From DQ towards DQG, one inequality at a time: triplet BiCl, (8e, 6o)

The bond length is set to 2.47 Å. H is the Coulomb Hamiltonian of 8 electrons in the 6 natural orbitals of a ³A₂ CASSCF/def2-SVP (core potential on Bi) solution, with 16 inner orbitals (9 a₁, 1 a₂, 3 b₁, 3 b₂) kept full. This finite model is defined by its integrals in double precision, and its lower bounds say nothing about the continuum.

Orbitals (C2v labels; main atomic weights):
1 (b₁), 2 (b₂): Cl 3pπ
3 (a₁): σ; Cl 3p 70%, Bi 6p 26%
4 (b₁), 5 (b₂): Bi 6pπ
6 (a₁): σ*; Bi 6p 64%, Cl 3p 23%

The determinant Φ with occupations |222110⟩ and unpaired spins up lies at −672.9563 hartree. E is H's lowest triplet eigenvalue, in millihartree (mEh) from there, and −E will be called the correlation energy. Starting from the DQ lower bound, how much does each short violated inequality of type G buy?

Energy bounds are rounded outwards (lower ones down, upper ones up). The gaps and percentages that follow come from the printed numbers.

⟨H⟩ is linear in the one- and two-electron density matrices (the moments), so its minimum under conditions that every state obeys is a lower bound, here certified in interval arithmetic. The minimizing moments are called the optimum. With annihilators a, occupations n = a†a and their total N, ⟨B†B⟩ ≥ 0 for any linear combination B of monomials aa (D), a†a† (Q) or a†a (G). With S_z = S = 1, the sum rules are ⟨X(N↑ − 5)⟩ = ⟨X(N↓ − 3)⟩ = ⟨XS₊⟩ = 0 for X = 1 or a†a.

Full CI (28 ³A₂ functions) gives a state Ψ with the leading weights |222110⟩ 0.976, |220112⟩ 0.013, |121211⟩ 0.0032, |211121⟩ 0.0032, |221111⟩ 0.0025, |120212⟩ 0.00028 and occupations 1.996, 1.996, 1.963, 1.004, 1.004, 0.038. Ψ proves E ≤ −17.7506 and is numerically exact, so a lower bound's gap to that is its own slack. DQ gives E ≥ −43.8, a gap of 147% of the correlation energy, and DQG gives E ≥ −17.8200 (0.39%, in 0.1 s). Each step below finds a few monomials that expose a violation in the last optimum, imposes the condition on all their combinations (a small block of its matrix), and minimizes again. Progress is given as a share of the way from DQ to DQG. Moments are uncertified, and those of the DQ optimum include the occupations 1.935, 1.935, 1.927, 1.064, 1.064, 0.075.

Step 1. The optimum violates G on orbitals 1 [Cl 3pπ], 3 [σ], 4 [Bi 6pπ] and 6 [σ*]. Take B₁ = a†₆↑a₃↑, B₂ = a†₄↓a₁↓ and B₃ = a†₃↓a₆↓.
rounded mean of | Ψ | DQ
B₁†B₁ = n₃↑(1−n₆↑) = n₃↑ − n₃↑n₆↑ | 0.980 | 0.962
B₂†B₂ = n₁↓(1−n₄↓) = n₁↓ − n₁↓n₄↓ | 0.995 | 0.935
B₃†B₃ = (1−n₃↓)n₆↓ = n₆↓ − n₃↓n₆↓ | 0.017 | 0.037
B₁†B₂ = a†₃↑a₆↑a†₄↓a₁↓ = −a†₃↑a†₄↓a₆↑a₁↓ | −0.005 | −0.005
B₁†B₃ = a†₃↑a₆↑a†₃↓a₆↓ = a†₃↑a†₃↓a₆↓a₆↑ | −0.114 | −0.189
B₂†B₃ = a†₁↓a₄↓a†₃↓a₆↓ = a†₁↓a†₃↓a₆↓a₄↓ | 0.034 | 0.184
For B = B₁ − B₂ + 4B₃, the last column gives ⟨B†B⟩ = 0.962 + 0.935 + 16×0.037 + 2×0.005 − 8×0.189 − 8×0.184 = −0.485, against 1.073 in Ψ. Then E ≥ −38.9, up by 4.9, and 19% of the way.

Step 2. The optimum violates G on orbitals 2 [Cl 3pπ] and 3 [σ]. For B = a†₃↓a₂↓, B†B = n₂↓(1−n₃↓) = n₂↓ − n₂↓n₃↓ has the mean 0.017 in Ψ, but −0.020 in that optimum. Then E ≥ −38.0, up by 0.9, and 22% of the way.

Step 3. The optimum violates G on orbitals 2 [Cl 3pπ], 3 [σ], 5 [Bi 6pπ] and 6 [σ*]. Take B₁ = a†₅↓a₂↓, B₂ = a†₃↓a₆↓ and B₃ = a†₃↑a₆↑.
rounded mean of | Ψ | after step 2
B₁†B₁ = n₂↓(1−n₅↓) = n₂↓ − n₂↓n₅↓ | 0.995 | 0.936
B₂†B₂ = (1−n₃↓)n₆↓ = n₆↓ − n₃↓n₆↓ | 0.017 | 0.037
B₃†B₃ = (1−n₃↑)n₆↑ = n₆↑ − n₃↑n₆↑ | 0.018 | 0.031
B₁†B₂ = a†₂↓a₅↓a†₃↓a₆↓ = a†₂↓a†₃↓a₆↓a₅↓ | 0.034 | 0.187
B₁†B₃ = a†₂↓a₅↓a†₃↑a₆↑ = a†₂↓a†₃↑a₆↑a₅↓ | 0.043 | 0.177
B₂†B₃ = a†₆↓a₃↓a†₃↑a₆↑ = −a†₃↑a†₆↓a₆↑a₃↓ | 0.002 | 0.000
For B = B₁ − 2B₂ − 2B₃, the last column gives ⟨B†B⟩ = 0.936 + 4×0.037 + 4×0.031 − 4×0.187 − 4×0.177 + 8×0.000 = −0.248, against 0.843 in Ψ. Then E ≥ −34.9, up by 3.1, and 34% of the way.

Step 4. The optimum violates G on orbitals 1 [Cl 3pπ], 3 [σ], 4 [Bi 6pπ] and 6 [σ*]. Take B₁ = a†₆↑a₃↑, B₂ = a†₁↓a₄↓ and B₃ = a†₃↓a₆↓.
rounded mean of | Ψ | after step 3
B₁†B₁ = n₃↑(1−n₆↑) = n₃↑ − n₃↑n₆↑ | 0.980 | 0.964
B₂†B₂ = (1−n₁↓)n₄↓ = n₄↓ − n₁↓n₄↓ | 0.004 | 0.051
B₃†B₃ = (1−n₃↓)n₆↓ = n₆↓ − n₃↓n₆↓ | 0.017 | 0.038
B₁†B₂ = a†₃↑a₆↑a†₁↓a₄↓ = a†₁↓a†₃↑a₆↑a₄↓ | 0.043 | 0.178
B₁†B₃ = a†₃↑a₆↑a†₃↓a₆↓ = a†₃↑a†₃↓a₆↓a₆↑ | −0.114 | −0.163
B₂†B₃ = a†₄↓a₁↓a†₃↓a₆↓ = −a†₃↓a†₄↓a₆↓a₁↓ | −0.006 | 0.020
For B = B₁ − 2B₂ + 2B₃, the last column gives ⟨B†B⟩ = 0.964 + 4×0.051 + 4×0.038 − 4×0.178 − 4×0.163 − 8×0.020 = −0.204, against 0.484 in Ψ. Then E ≥ −34.2, up by 0.7, and 37% of the way.

Step 5. The optimum violates G on orbitals 1 [Cl 3pπ], 3 [σ], 4 [Bi 6pπ] and 6 [σ*]. Take B₁ = a†₆↓a₃↓, B₂ = a†₄↓a₁↓ and B₃ = a†₃↑a₆↑.
rounded mean of | Ψ | after step 4
B₁†B₁ = n₃↓(1−n₆↓) = n₃↓ − n₃↓n₆↓ | 0.981 | 0.963
B₂†B₂ = n₁↓(1−n₄↓) = n₁↓ − n₁↓n₄↓ | 0.995 | 0.950
B₃†B₃ = (1−n₃↑)n₆↑ = n₆↑ − n₃↑n₆↑ | 0.018 | 0.028
B₁†B₂ = a†₃↓a₆↓a†₄↓a₁↓ = −a†₃↓a†₄↓a₆↓a₁↓ | −0.006 | −0.013
B₁†B₃ = a†₃↓a₆↓a†₃↑a₆↑ = a†₃↑a†₃↓a₆↓a₆↑ | −0.114 | −0.156
B₂†B₃ = a†₁↓a₄↓a†₃↑a₆↑ = a†₁↓a†₃↑a₆↑a₄↓ | 0.043 | 0.172
For B = B₁ − B₂ + 5B₃, the last column gives ⟨B†B⟩ = 0.963 + 0.950 + 25×0.028 + 2×0.013 − 10×0.156 − 10×0.172 = −0.641, against 0.868 in Ψ. Then E ≥ −31.6, up by 2.6, and 47% of the way.

Step 6. The optimum violates G on orbitals 2 [Cl 3pπ], 3 [σ], 5 [Bi 6pπ] and 6 [σ*]. Take B₁ = a†₆↑a₃↑, B₂ = a†₃↓a₆↓ and B₃ = a†₂↓a₅↓.
rounded mean of | Ψ | after step 5
B₁†B₁ = n₃↑(1−n₆↑) = n₃↑ − n₃↑n₆↑ | 0.980 | 0.958
B₂†B₂ = (1−n₃↓)n₆↓ = n₆↓ − n₃↓n₆↓ | 0.017 | 0.036
B₃†B₃ = (1−n₂↓)n₅↓ = n₅↓ − n₂↓n₅↓ | 0.004 | 0.035
B₁†B₂ = a†₃↑a₆↑a†₃↓a₆↓ = a†₃↑a†₃↓a₆↓a₆↑ | −0.114 | −0.144
B₁†B₃ = a†₃↑a₆↑a†₂↓a₅↓ = a†₂↓a†₃↑a₆↑a₅↓ | 0.043 | 0.130
B₂†B₃ = a†₆↓a₃↓a†₂↓a₅↓ = −a†₂↓a†₆↓a₅↓a₃↓ | −0.006 | 0.007
For B = B₁ + 3B₂ − 3B₃, the last column gives ⟨B†B⟩ = 0.958 + 9×0.036 + 9×0.035 − 6×0.144 − 6×0.130 − 18×0.007 = −0.173, against 0.335 in Ψ. Then E ≥ −31.4, up by 0.2, and 48% of the way.

Step 7. The optimum violates G on orbitals 3 [σ], 4 [Bi 6pπ] and 6 [σ*]. Take B₁ = a†₃↑a₄↓ and B₂ = a†₆↑a₄↓.
rounded mean of | Ψ | after step 6
B₁†B₁ = (1−n₃↑)n₄↓ = n₄↓ − n₃↑n₄↓ | 0.002 | 0.011
B₂†B₂ = n₄↓(1−n₆↑) = n₄↓ − n₄↓n₆↑ | 0.002 | 0.008
B₁†B₂ = −n₄↓a†₆↑a₃↑ | −0.001 | −0.016
In the last column the cross term's size exceeds the Cauchy–Schwarz limit √(0.011×0.008) = 0.009. For B = B₁ + B₂, ⟨B†B⟩ = 0.011 + 0.008 − 2×0.016 = −0.013, against 0.002 in Ψ. Then E ≥ −31.4, with no visible gain.

Step 8. The optimum violates G on orbitals 3 [σ], 5 [Bi 6pπ] and 6 [σ*]. Take B₁ = a†₆↑a₅↓ and B₂ = a†₃↑a₅↓.
rounded mean of | Ψ | after step 7
B₁†B₁ = n₅↓(1−n₆↑) = n₅↓ − n₅↓n₆↑ | 0.002 | 0.013
B₂†B₂ = (1−n₃↑)n₅↓ = n₅↓ − n₃↑n₅↓ | 0.002 | 0.012
B₁†B₂ = −n₅↓a†₃↑a₆↑ | −0.001 | −0.022
In the last column the cross term's size exceeds the Cauchy–Schwarz limit √(0.013×0.012) = 0.012. For B = B₁ + B₂, ⟨B†B⟩ = 0.013 + 0.012 − 2×0.022 = −0.019, against 0.002 in Ψ. Then E ≥ −30.8, up by 0.6, and 50% of the way.

Step 9. The optimum violates G on orbitals 3 [σ], 4 [Bi 6pπ] and 6 [σ*]. Take B₁ = a†₄↑a₆↓ and B₂ = a†₄↑a₃↓.
rounded mean of | Ψ | after step 8
B₁†B₁ = (1−n₄↑)n₆↓ = n₆↓ − n₄↑n₆↓ | 0.000 | 0.000
B₂†B₂ = n₃↓(1−n₄↑) = n₃↓ − n₃↓n₄↑ | 0.000 | 0.000
B₁†B₂ = (1 − n₄↑)a†₆↓a₃↓ | 0.000 | −0.007
In the last column B₁ has a mean square of about zero, which by Cauchy–Schwarz leaves no room for such a cross term. For B = B₁ + B₂, ⟨B†B⟩ = 0.000 + 0.000 − 2×0.007 = −0.014, against 0.000 in Ψ. Then E ≥ −30.8, with no visible gain.

Step 10. The optimum violates G on orbitals 2 [Cl 3pπ], 3 [σ], 5 [Bi 6pπ] and 6 [σ*]. Take B₁ = a†₆↓a₃↓, B₂ = a†₂↓a₅↓ and B₃ = a†₃↑a₆↑.
rounded mean of | Ψ | after step 9
B₁†B₁ = n₃↓(1−n₆↓) = n₃↓ − n₃↓n₆↓ | 0.981 | 0.967
B₂†B₂ = (1−n₂↓)n₅↓ = n₅↓ − n₂↓n₅↓ | 0.004 | 0.033
B₃†B₃ = (1−n₃↑)n₆↑ = n₆↑ − n₃↑n₆↑ | 0.018 | 0.033
B₁†B₂ = a†₃↓a₆↓a†₂↓a₅↓ = a†₂↓a†₃↓a₆↓a₅↓ | 0.034 | 0.131
B₁†B₃ = a†₃↓a₆↓a†₃↑a₆↑ = a†₃↑a†₃↓a₆↓a₆↑ | −0.114 | −0.147
B₂†B₃ = a†₅↓a₂↓a†₃↑a₆↑ = −a†₃↑a†₅↓a₆↑a₂↓ | −0.005 | 0.003
For B = B₁ − 3B₂ + 3B₃, the last column gives ⟨B†B⟩ = 0.967 + 9×0.033 + 9×0.033 − 6×0.131 − 6×0.147 − 18×0.003 = −0.161, against 0.381 in Ψ. Then E ≥ −30.7, up by 0.1, and 50% of the way.

Some later steps, taken in the same way:
step | type | the block's lowest eigenvalue | E ≥ | of the way | gap over −E
15 | G | −0.0051 | −30.5 | 51% | 72%
20 | G | −0.0084 | −29.3 | 56% | 65%
30 | G | −0.0032 | −28.8 | 58% | 62%
40 | G | −0.0016 | −28.6 | 59% | 61%

At step 10, withdrawing the block of step 1, 2, 3, 4, 5, 6, 7, 8, 9 or 10 would cost 3.4, under 0.1, 3.7, 0.2, 2.7, 0.3, 0.6, 0.7, under 0.1 or 0.1 mEh. After step 40, the whole matrix still has an eigenvalue of −0.091 in G.